Onsager's bound for 60 ions in a round harmonic trap

60 classical point ions move in three dimensions: 20 of kind A (charge q = 1, stiffness s = 1) and 40 of kind B (charge q = 3, stiffness s = 4). A pair at distance r has the energy qq′/r, and the trap gives each particle qsρ²/2, where ρ is its distance from the centre. Enclose the lowest energy E₀.

Bounds are rounded outwards (lower ones down, upper ones up). Percentage gaps come from the printed bounds.

Onsager's idea is to smear each charge over a ball of radius a. By Newton's theorem that can only lower the repulsions, and it adds the self-energy 3q²/(5a). The result is a charged fluid, whose energy is convex in its density, so it can't lie below the fluid's equilibrium.

The fluid. A layer that encloses the charge y balances at ρ³ = y/s, and adds (3/2)(sy²)^(1/3) per unit charge, whose integral is 0.9(sy⁵)^(1/3). Stiffer kinds lie inside, with empty gaps between them.
kind | y | ρ | energy
B | 0 to 120 | 0 to 3.107 | 4170.9
A | 120 to 140 | 4.932 to 5.192 | 769.7
The total is 4940.6.

Smearing also raises a particle's trap energy by (3/10)qsa². The two costs are least at a³ = q/s, when the ball has the fluid's density, and then total 0.9q²/a. The table uses the unrounded a.
kind | a | cost each | cost in all
A | 1 | 0.9 | 18.0
B | 0.9086 | 8.9152 | 356.6
Subtracting 374.6 gives E₀ ≥ 4566.0.

The best of 300 numerical descents gives 4566.0 ≤ E₀ ≤ 4581.2. Its particles lie at these ρ:
kind | fluid | crystal | 2a | median distance to the nearest particle of any kind
A | 4.93–5.19 | 20 at 5.03–5.04 | 2.00 | 2.79
B | 0.00–3.11 | 6 at 1.08–1.10, 34 at 2.38–2.54 | 1.82 | 1.47

Overlapping balls account for 7.2% of the gap (uncertified, from unrounded values): 130 BB pairs within 1.82, the closest at 1.40. The rest is the smeared crystal's energy above the fluid's. Relative to the correlation energy, 359.4, by which the crystal undercuts the 4940.6 of the fluid, the gap is 4.2%. Other shapes, each at its best size, do no better:
smearing | lower bound | gap
hollow spheres | 4547.3 | 9.4%
Gaussian clouds | 4553.3 | 7.8%
balls of one radius, 0.913 | 4565.8 | 4.3%

By the virial theorem the trap holds a third of E₀, so in any ground state its energy is between 1522.0 and 1527.1.